Contact wells on a network of wires

A network has the vertices A, B, C, wires of lengths AB = 1 and AC = 2, and one infinite lead at A, two infinite leads at B and one infinite lead at C. A continuous ψ on it has the energy ∫ψ′² − Σgᵢψ(i)², with g = (−3/2, 3/2, −1) at the vertices. Enclose the lowest energy E₀.

Bounds are rounded outwards (lower ones down, upper ones up). Gaps and percentages come from the rounded numbers as printed.

At fixed values v on the wells, the least ∫(ψ′² + κ²ψ²) is κv·Mv. A stretch of length L adds coth κL to M's diagonal at both ends and −1/sinh κL between them, and a half-line adds 1. So E₀ ≥ −κ² exactly when κM − diag g ≥ 0, and as no off-diagonal entry is positive it is enough that κ(Mv)ᵢ ≥ gᵢvᵢ for one positive v. Rational e^κ makes M rational.

κ = ln 2 gives (coth, 1/sinh) = (5/3, 4/3) for L = 1 and (17/15, 8/15) for L = 2. With v = (1, 1, 1),
  (29/15) ln 2 ≥ −3/2, as (Mv)₁ = 19/5 − 4/3 − 8/15 = 29/15
  (7/3) ln 2 ≥ 3/2, as (Mv)₂ = −4/3 + 11/3 = 7/3
  (8/5) ln 2 ≥ −1, as (Mv)₃ = −8/15 + 32/15 = 8/5
so E₀ ≥ −ln²2 > −0.481.

κ = ln(3/2) gives (coth, 1/sinh) = (13/5, 12/5) for L = 1 and (97/65, 72/65) for L = 2. With v = (3, 8, 1),
  −(327/65) ln(3/2) ≥ −9/2, as (Mv)₁ = 993/65 − 96/5 − 72/65 = −327/65
  (148/5) ln(3/2) ≥ 12, as (Mv)₂ = −36/5 + 184/5 = 148/5
  −(54/65) ln(3/2) ≥ −1, as (Mv)₃ = −216/65 + 162/65 = −54/65
so E₀ ≥ −ln²(3/2) > −0.165.

κ = ln(7/5) gives (coth, 1/sinh) = (37/12, 35/12) for L = 1 and (1513/888, 1225/888) for L = 2. Then v = (1, 3, 0) has Mv = (−877/296, 37/3, −1225/888), and κv·Mv = (−877/296 + 37) ln(7/5) < −3/2 + 27/2 = Σgv². So E₀ ≤ −ln²(7/5) < −0.113.

So −0.165 ≤ E₀ ≤ −0.113, a gap of 38% of |E₀|. Numerically (uncertified) E₀ ≈ −0.1357. On the same scale the lower bounds −0.481 and −0.165 miss it by 254% and 22%, and the upper by 17%.